The electron repulsion of ClCHCHCHCHCHCH₂ from density matrices under an energy cap

C₆H₇Cl is the planar all-trans zigzag Cl–CH–CH–CH–CH–CH–CH₂, numbered 1 to 7 in that order. Its chain bonds lie in the yz plane at ±30° to +y, with the even atoms towards +z, and all its angles are 120°. It has Cl1–C2 = 1.73, C2–C3 = 1.35, C3–C4 = 1.45, C4–C5 = 1.36, C5–C6 = 1.46, C6–C7 = 1.35 and C–H = 1.09 Å. Ĥ is the Coulomb Hamiltonian of 8 π electrons (52 more are frozen) in 7 orbitals: π₁² π₂² π₃² π₄² of Hartree–Fock (RHF) in cc-pVDZ, and the 3 virtual π combinations closest to the STO-3G space. Its rounded integrals define a finite-basis problem, not the continuum one. Energies are in mEh, with totals counted from E(RHF) = −690.745 Eh. The Fock levels are π₁ −514 (53% on Cl1), π₂ −462 (26% on C5), π₃ −389, π₄ −291 (20% each on C2 and C7), π₅ 164 (22% each on C2 and C5), π₆ 299 and π₇ 398. Percentages are uncertified weights of orbitals on atoms and, below, of vectors in excitations i → a of the RHF determinant (only the largest are listed).

ψ is the lowest of 490 ¹A′ states (in Cs), and A is the electron repulsion, Σ1/r_ij over pairs of the 8 active electrons (in Eh). Operators are projected on these states. Enclose ⟨A⟩ in ψ by semidefinite programs over the 665 elements of the one- and two-electron density matrices, given the electron number N, the spin S and an upper bound U on the energy. Bounds are rounded outwards. Widths are taken from the printed bounds; other table entries, intermediate steps and diagnostics use unrounded values.

On the ¹A′ states, verified factorizations give A₋ = 5.37 ≤ A ≤ A₊ = 8.7. Every state has ⟨O†O⟩ ≥ 0 for O ~ aa (D), a†a† (Q) and a†a (G), and ⟨O†O + OO†⟩ ≥ 0 for aaa (T1). For O ~ a†a that keep its spin and spatial symmetry, the eigenstate ψ also obeys 21 Brillouin equations ⟨[Ĥ, O]⟩ = 0 (B) and, being the lowest, stability, ⟨[O†, [Ĥ, O]]⟩ ≥ 0 (St). So ⟨A⟩ lies between the extremes of A over all density matrices that pass these tests and have ⟨Ĥ⟩ ≤ U; no gap is needed. With U = −76.45, from full CI, verified dual solutions give these intervals, whose widths are in units of 0.137, the distance from RHF's 5.686 to the uncertified true 5.549:
conditions | largest block | seconds | energy ≥ | ⟨A⟩ | width
D and occupations ≤ 2 | 28 | 1.4 | −2580 | [2.35, 5.87] | 26
DQ | 28 | 1.8 | −424 | [4.32, 5.67] | 9.9
DQG | 49 | 4.5 | −80.3 | [5.506, 5.589] | 0.61
DQG + B | 49 | 5.1 | −80.3 | [5.518, 5.574] | 0.41
DQG + T1 | 112 | 13 | −76.93 | [5.534, 5.564] | 0.22
DQG + T1 + B | 112 | 13 | −76.93 | [5.539, 5.559] | 0.15

B removes 33% of the DQG width. It cannot raise the energy bound, since the relaxed set is closed under orbital rotations. T1 takes the distance from that bound to U from 3.85 to 0.48, for which a square-root law predicts a width of 0.083×√(0.48/3.85) ≈ 0.029; it is 0.03. Keeping occupations between 0 and 2, DQG + B gives [5.503, 5.580] without D, [5.510, 5.579] without Q and [4.34, 5.61] without G.

On states of this N and S, with the squares O†O sorted by O's spin, the DQG certificates read, with rounded multipliers, A − 5.506 ⪰ 0.00484(U − Ĥ) + squares, whose mean in ψ includes 31% from singlet G, 28% from triplet G and 26% from singlet D; and 5.589 − A ⪰ 0.00621(U − Ĥ) + squares, whose mean in ψ includes 38% from singlet G, 23% from triplet G and 22% from singlet D. DQG's extreme one-electron density matrices (uncertified) differ most in:
element | at the minimum | in ψ | at the maximum
π₃–π₅ | 0.046 | 0.014 | −0.067
π₄–π₅ | 0.050 | 0.005 | −0.051
π₄–π₆ | −0.033 | 0.015 | 0.022
π₅ | 0.146 | 0.110 | 0.091
The minimum has |⟨[Ĥ, O]⟩| = 56 for the rotation of π₃ into π₅, and a violated doublet T1 condition, led by a(π₂) a(π₆) a(π₅). The maximum has |⟨[Ĥ, O]⟩| = 63 for the rotation of π₃ into π₅, and a violated doublet T1 condition, led by a(π₂) a(π₆) a(π₅).

Looser caps give these intervals, beside the extremes over genuine states under the same cap:
cap U | all ¹A′ states (uncertified) | DQG | DQG + B | DQG + B + St
none | – | [5.33, 8.70] | [5.38, 8.63] | [5.38, 6.82]
0 (RHF) | [5.42, 5.79] | [5.40, 5.80] | [5.44, 5.70] | [5.44, 5.70]
−71.6 (CISD) | [5.506, 5.599] | [5.48, 5.62] | [5.505, 5.589] | [5.505, 5.589]
−76.45 (full CI) | [5.5477, 5.5507] | [5.506, 5.589] | [5.518, 5.574] | [5.518, 5.574]

Under the RHF cap, DQG + B gives a narrower interval than perfect knowledge of which density matrices belong to states would. With no cap, B and St leave 43% of DQG's interval, and B alone 96%. The RHF value, 5.6862, is first excluded by DQ, and DQG + T1 + B proves that correlation in this space lowers ⟨A⟩ by 0.127 to 0.148 Eh.